A particle in a polyomino of 13 squares

· · A · ·
· · B C ·
D E F G H
I J K L ·
· · · M ·

A to M are unit squares. Bound the lowest eigenvalue λ of the continuum −∇² in the lettered region, with ψ = 0 on its walls. How much does λ rise when one square is removed?

Bounds, including those on each rise, are rounded outwards (lower ones down, upper ones up). Gaps and rises come from the printed bounds.

Enlarging the region lowers λ, so the enclosing 5×5 box gives λ ≥ π²(1/25 + 1/25) ≥ 0.7895. Rounding it into a disc of the same area 13 also lowers it (Faber–Krahn), so λ ≥ 2.4048²π/13 ≥ 1.397. Along a wall-to-wall chord of length ℓ, the kinetic energy is at least π²/ℓ² per unit probability. Summed over the axis-parallel chords through a point, 1/ℓ² is 1/25 + 1/16 = 41/400 in F and G; 1/16 + 1/16 = 1/8 in K and L; 1/25 + 1/4 = 29/100 in D and E; 1/16 + 1/4 = 5/16 in B, C, I and J; 1/25 + 1 = 26/25 in H; 1/16 + 1 = 17/16 in A and M. So λ ≥ 41π²/400 ≥ 1.011.

The inscribed 4×2 rectangle DEFGIJKL gives λ ≤ 5π²/16 ≤ 3.085. A better trial state mixes the normalized ground states of four rectangles, each extended by zero: u₁ on DEFGIJKL (4×2, level 3.085), u₂ on BCFGKL (2×3, level 3.565), u₃ on DEFGH (5×1, level 10.27) and u₄ on ABFK (1×4, level 10.49). Where they overlap, (∫uᵢuⱼ, ∫∇uᵢ·∇uⱼ) is (0.486, 0.834) for u₁u₂; (0.558, 1.60) for u₁u₃; (0.347, 0.430) for u₁u₄; (0.528, 0.788) for u₂u₃; (0.534, 1.65) for u₂u₄; (0.326, 0.331) for u₃u₄. These are rounded to the safe side, and ψ = 10u₁ + 6u₂ + u₃ + u₄ has ∫ψ² ≥ 227.816 and ∫|∇ψ|² ≤ 628.198, so λ ≤ 2.758.

Hersch's method gives each shared edge its own number p, and adds p∫ψ² over that edge to the energy on one side and −p∫ψ² on the other, which changes nothing in total. Each square then separates into intervals with these Robin coefficients at their ends (∞ at walls), and λ is at least the lowest square's level. The table gives each interval's two coefficients and its ground state, with rounded constants and coordinates measured within the square, and adds up the exact levels, each rounded down.

square | x ends: ground state | y ends: ground state | level ≥
A | (∞, ∞): sin(πx) | (−2.7, ∞): sinh(2.67(1−y)) | 9.869 − 7.153 = 2.716
B | (∞, 0.4): sin(1.79x) | (−1.1, 2.7): sinh(0.955(1−y) + 0.37) | 3.206 − 0.912 = 2.294
C | (−0.4, ∞): sin(1.26(1−x)) | (−0.8, ∞): sin(0.759(1−y)) | 1.598 + 0.576 = 2.174
D | (∞, −1): x | (−0.1, ∞): sin(1.50(1−y)) | 2.263
E | (1, −0.9): sinh(0.881x + 1.4) | (0.3, ∞): sin(1.74(1−y)) | −0.776 + 3.032 = 2.256
F | (0.9, 0.3): cos(1.01x − 0.73) | (0.3, 1.1): cos(1.07y − 0.27) | 1.027 + 1.148 = 2.175
G | (−0.3, 2.7): sin(0.927(1−x) + 0.33) | (0.7, 0.8): cos(1.15y − 0.55) | 0.859 + 1.328 = 2.187
H | (−2.7, ∞): sinh(2.67(1−x)) | (∞, ∞): sin(πy) | −7.153 + 9.869 = 2.716
I | (∞, −1.1): sinh(0.553x) | (∞, 0.1): sin(1.63y) | −0.307 + 2.663 = 2.356
J | (1.1, −0.3): sin(0.608x + 0.50) | (∞, −0.3): sin(1.35y) | 0.369 + 1.829 = 2.198
K | (0.3, 0.1): cos(0.615x − 0.45) | (∞, −0.3): sin(1.35y) | 0.378 + 1.829 = 2.207
L | (−0.1, ∞): sin(1.50(1−x)) | (2.7, −0.7): sin(0.257y + 0.095) | 2.263 + 0.065 = 2.328
M | (∞, ∞): sin(πx) | (∞, −2.7): sinh(2.67y) | 9.869 − 7.153 = 2.716

Hence λ ≥ 2.174, set by C. Subdividing tightens this. Each row below uses the optimal p on its grid for the lower bound, and Rayleigh–Ritz with piecewise biquadratic functions for the upper one. Graded parts grow as 1:3:5:… from both ends.

parts per side | numbers p | functions | lower | upper | gap/upper | time
1 | 16 | 33 | 2.218 | 2.428 | 8.6% | 8 ms
2 equal | 84 | 169 | 2.282 | 2.401 | 5.0% | 20 ms
4 equal | 376 | 753 | 2.333 | 2.391 | 2.4% | 0.1 s
8 equal | 1584 | 3169 | 2.361 | 2.387 | 1.1% | 0.2 s
8 graded | 1584 | 3169 | 2.371 | 2.385 | 0.59% | 0.2 s
16 graded | 6496 | 12993 | 2.3802 | 2.3839 | 0.16% | 0.8 s

The certificate's 2.174 closes 79% of the gap between Faber–Krahn's 1.397 and the upper bound 2.3839.

Removing a square can only raise λ. The same method encloses the new level, here for seven of the squares, favouring the well-occupied ones, beside the (uncertified) probability that each held before. Rises are measured from [2.3802, 2.3839].

removed | probability | lower | upper | rise
C | 4.1% | 2.818 | 2.824 | 18% to 19%
E | 9.4% | 3.098 | 3.107 | 29% to 31%
F | 31% | 4.694 | 4.699 | 96% to 98%
G, which cuts off H | 17% | 3.399 | 3.403 | 42% to 43%
I | 1.1% | 2.489 | 2.497 | 4.4% to 5.0%
K | 15% | 3.975 | 3.992 | 66% to 68%
L, which cuts off M | 6.8% | 3.126 | 3.137 | 31% to 32%